Exactly solvable pieces for the SU(4) Heisenberg model on a bond-depleted face-centred cubic lattice, J = (1, 1/2)

SU(4) spins, each with four colours, sit on an infinite face-centred cubic lattice with 1/4 of its bonds removed. Its 3D cell has four sites (A1 to A4), and A2(−1,0,0) is A2 shifted by (−1,0,0) cells. Each cell's 18 bonds form two symmetry classes:
class 1, J₁ = 1: A1–A2, A1–A3, A1–A4, A2–A3, A2–A4, A3–A4 (making tetrahedra)
class 2, J₂ = 1/2: A1–A2(−1,0,0), A1–A2(0,0,1), A1–A3(0,1,0), A1–A3(0,0,1), A1–A4(−1,0,0), A1–A4(0,1,0), A2–A3(1,0,0), A2–A3(0,1,0), A2–A4(0,1,0), A2–A4(0,0,−1), A3–A4(−1,0,0), A3–A4(0,0,−1) (making a connected net)
H = Σ J Pᵢⱼ counts each bond once, and Pᵢⱼ swaps two sites' colours. Bound the ground-state energy per site, e.

Decimal bounds are rounded outwards (lower ones down, upper ones up). Gaps and percentages come from the printed numbers.

Let pₖ be the mean of ⟨P⟩ over class k. The classes have 3/2 and 3 bonds per site, so e = (3/2)p₁ + (3/2)p₂. An operator inequality on a small piece, averaged over its symmetry copies, constrains p₁ and p₂ in any state. Minimizing e under such constraints gives a lower bound. A piece's sites are numbered as listed. The sum C of all swaps within a set equals Σ (column − row) over the boxes of its Young diagram, which has at most four rows, and subsets' diagrams combine by the Littlewood–Richardson rule. Diagrams are given by row lengths, in the order of the C terms.

Single bonds allow −1 ≤ p₁, p₂ ≤ 1, so e ≥ −3, with the optimum p = (−1, −1).

Stars.
(a) On the four-arm star {A1, A2, A3, A4, A2(−1,0,0)}, P₁₂+P₁₃+P₁₄+P₁₅ = C(1…5) − C(2…5) has minimum −3, at [2,1³] [2,1,1] (C = −5, −2), and next −2, for example at [2,2,1] [2,2] (C = −2, 0). Its bonds 1–2, 1–3, 1–4 (class 1) and 1–5 (class 2) give 3p₁ + p₂ ≥ −3, which the last optimum's −4 violates.
(b) On the nine-arm star {A1, A2, A3, A4, A2(−1,0,0), A2(0,0,1), A3(0,1,0), A3(0,0,1), A4(−1,0,0), A4(0,1,0)}, P₁₂+P₁₃+P₁₄+P₁₅+P₁₆+P₁₇+P₁₈+P₁₉+P₁,₁₀ = C(1…10) − C(2…10) has minimum −3, at [3³,1] [3³] (C = −3, 0), [4,3,2,1] [4,3,2] (C = 0, 3), [4,4,1,1] [4,4,1] (C = 3, 6) and others, and next −2. Its bonds 1–2, 1–3, 1–4 (class 1) and 1–5, 1–6, 1–7, 1–8, 1–9, 1–10 (class 2) give 3p₁ + 6p₂ ≥ −3, which the last optimum's −9 violates.
By (a) and (b), e = (3/10)(3p₁ + p₂) + (1/5)(3p₁ + 6p₂) ≥ −9/10 − 3/5 = −3/2, now at p = (−1, 0).

Simplices gain nothing, as p = (−1, 0) still satisfies both inequalities kept for these pieces: p₁ + 2p₂ ≥ −3, from equal weights on the triangle {A1, A3, A2(−1,0,0)}; and 3p₁ ≥ −3, from equal weights on the triangle {A1, A2, A4}.

Complete multipartite pieces.
(c) On the complete bipartite graph of 2 + 4 sites {A1, A2, A3, A4, A3(0,1,0), A4(0,1,0)}, P₁₃+P₁₄+P₁₅+P₁₆+P₂₃+P₂₄+P₂₅+P₂₆ = C(1…6) − C(3…6) − C(1,2) has minimum −4, at [2,2,1,1] [2,2] [1,1] (C = −5, 0, −1), [3,1³] [3,1] [1,1] (C = −3, 2, −1), [2,2,1,1] [2,1,1] [2] (C = −5, −2, 1) and others, and next −3. Its bonds 1–3, 1–4, 2–3, 2–4 (class 1) and 1–5, 1–6, 2–5, 2–6 (class 2) give 4p₁ + 4p₂ ≥ −4, which the last optimum's −4 just meets.
They gain nothing, as p = (−1, 0) still satisfies all 5 inequalities kept for these pieces. The others aren't listed here.

Pieces with weighted inner bonds gain nothing, as p = (−1, 0) still satisfies all 42 inequalities kept for these pieces, which aren't listed here.

Trial states give upper bounds.
A group of n sites, antisymmetrized in n colours, has P = −1 inside. Between groups of n and m sites with s colours in common, ⟨P⟩ = s/(nm).
Colour {A1, A2, A4} with 1,2,3 and {A3} with 4, and repeat in every cell. Then p₁ = (3 × (−1) + 3 × 0)/6 = −1/2 and p₂ = (6 × 0 + 6 × 1/3)/12 = 1/6, so e ≤ −1/2 = −0.5.
Colour {A1, A2, A3, A4} with 1,2,3,4, and repeat in every cell. Then p₁ = −1 and p₂ = 1/4, so e ≤ −9/8 = −1.125.
Random colours have e = 3/4, and the second state gains 15/8 on that.

Each row keeps the pieces above it, except in the last column. Gaps run from the exact fractions above to the −9/8 of the second state, relative to that gain.
pieces added | inequalities kept for these pieces (the strongest for each left side) | e ≥ | gap | e ≥ from these and single bonds
single bonds | 4 | −3.0000 | 100% | −3.0000
stars | 7 | −1.5000 | 20% | −1.5000
simplices | 2 | −1.5000 | 20% | −3.0000
complete multipartite pieces | 5 | −1.5000 | 20% | −1.5000
pieces with weighted inner bonds | 42 | −1.5000 | 20% | −1.9091
The last column also rests on:
  7p₁ + 4p₂ ≥ −7, from weights 2 (1–3, 1–4, 1–5, 2–3, 2–4, 2–5) and −1 (1–2) on the 5-site piece {A1, A2, A3, A4, A3(0,1,0)}
  3p₁ + 8p₂ ≥ −7, from weights 2 (1–3, 1–4, 1–5, 2–3, 2–4, 2–5) and −1 (1–2) on the 5-site piece {A1, A2, A3, A3(0,1,0), A4(0,1,0)}
  for complete multipartite pieces, e = (3/8)(4p₁ + 4p₂) ≥ −3/2
  for pieces with weighted inner bonds, e = (15/88)(7p₁ + 4p₂) + (9/88)(3p₁ + 8p₂) ≥ −105/88 − 63/88 = −21/11
Of the inequalities kept in all rows together, 49 aren't printed above, as no bound in the table needs them.

So −1.5000 ≤ e ≤ −1.1250. The second state leaves slack 1/4 in (a) and 3/2 in (b). Multiplied by 3/10 and 1/5, that is 20% and 80% of the gap of 3/8. With e ≤ −9/8, single bonds and the lettered inequalities force p₁ ≤ −0.500; −0.250 ≤ p₂ ≤ 0.250. Separable pairs have p₁ ≥ 0, so there are entangled bonds in class 1.

With unweighted pieces alone, the bound depends on the number of colours as follows:
colours | inequalities that decide | e ≥
2 | p₁ + 2p₂ ≥ 0 (triangle); 3p₁ ≥ 0 (triangle) | 0
3 | 3p₁ + 6p₂ ≥ −2 (nine-arm star); 6p₁ ≥ −2 (tetrahedron) | −3/4
4 | 3p₁ + p₂ ≥ −3 (four-arm star); 3p₁ + 6p₂ ≥ −3 (nine-arm star) | −3/2
5 | p₁ ≥ −1 (bond); 3p₁ + 6p₂ ≥ −4 (nine-arm star) | −7/4
6 | p₁ ≥ −1 (bond); 3p₁ + 6p₂ ≥ −5 (nine-arm star) | −2
8 | p₁ ≥ −1 (bond); 3p₁ + 6p₂ ≥ −7 (nine-arm star) | −5/2